A Delsarte–Yudin test of orthogonal simplices with 3, 3, 4 and 4 vertices as a ground state of 1/r on S⁹

N = 14 classical particles lie on the unit sphere in ℝ¹⁰, and r is the chord between two. The energy E sums 1/r over all 91 pairs, and E₀ is its minimum. The candidate is the vertices of regular simplices of 3, 3, 4 and 4 points, centred at 0 in mutually orthogonal subspaces.

Bounds are rounded outwards (lower ones down, upper ones up). Unlike other decimals, differences from a bound (also as percentages) use its printed value, and shares of the slack are rounded so that they add up.

The simplices contain 6 pairs with inner product −1/2 and 12 pairs with inner product −1/3, and the other 73 pairs are orthogonal.

With t = x·y = 1 − r²/2, a pair has f(t) = 1/(2 − 2t)^(1/2). The zonal polynomials of S⁹ are P₁ = t, P₂ = (10t² − 1)/9, P₃ = (4t³ − t)/3, P₄ = (56t⁴ − 24t² + 1)/33, P₅ = (224t⁵ − 140t³ + 15t)/99, … Decimals are calculated from unrounded values, and then rounded.
t | partners n (mean) | f | P₂ | P₃ | P₄ | P₅
−1/2 | 6/7 | 0.5773503 | 1/6 | 0 | −1/22 | 1/33
−1/3 | 12/7 | 0.6123724 | 1/81 | 5/81 | −79/2673 | −179/24057
0 | 73/7 | 0.7071068 | −1/9 | 0 | 1/33 | 0
So E/N = ½ Σ n f = 4.459383. The candidate's structure factors S_k = 1 + Σ n P_k are S₁ = 0, S₂ = 1/189, S₃ = 209/189, S₄ = 7649/6237, S₅ = 8125/8019, so it's a 1-design. Any configuration's S_k are sums of squares, and for h = Σ c_k P_k,
2E/N = 14c₀ − h(1) + Σ n (f − h) + Σ_(k≥1) c_k S_k.
A bound needs h ≤ f and c₁, c₂, … ≥ 0.

Interpolating f at its own −1/2, −1/2, −1/3, −1/3, 0, 0 gives Newton coefficients 0.5773503, 0.1924501, 0.1060975, 0.06565518, 0.05529017, 0.04854991, and h = 0.7369069 + 0.4098142 P₁ + 0.2900917 P₂ + 0.1785358 P₃ + 0.08026466 P₄ + 0.02145733 P₅. It proves E₀/N ≥ 4.2998, and misses the candidate by (c₂S₂ + c₃S₃ + c₄S₄ + c₅S₅)/2 ≈ 0.160.

In an ideal 2-design, the 13 partners would have Σt = −1, Σt² = 2/5. Radau quadrature puts them at −1 and the root of 20t + 1, with weights 0.37, 12.63. The divided differences of f at −1, −1/20, −1/20 are
order 0: 0.5, 0.6900656, 0.6900656
order 1: 0.200069, 0.3286026
order 2: 0.1352986
Newton's products expand as
t + 1 = 1 + P₁
(t + 1)(t + 1/20) = 3/20 + (21/20) P₁ + (9/10) P₂
So h = 0.7203638 + 0.3421325 P₁ + 0.1217687 P₂. The slack f − h = (t + 1)(t + 1/20)² f⁽³⁾(ξ)/6 is nonnegative, like every derivative of f. Hence E₀/N ≥ (14c₀ − h(1))/2 ≈ (14 × 0.7203638 − 1.184265)/2, and
4.45041 ≤ E₀/N ≤ 4.45939.

These bounds differ by 0.00898, which is 2.5% of the 0.357 saved over random positions. Of the slack, 37.1% comes from t = −1/2, 43.5% from t = −1/3, 15.8% from t = 0 and 3.6% from S₂. The best of 100 numerical descents has the candidate's energy, to 0.01% of the gap, so its optimality is left open here.

Lower degrees give 4.429 (degree 1, contacts at −0.077).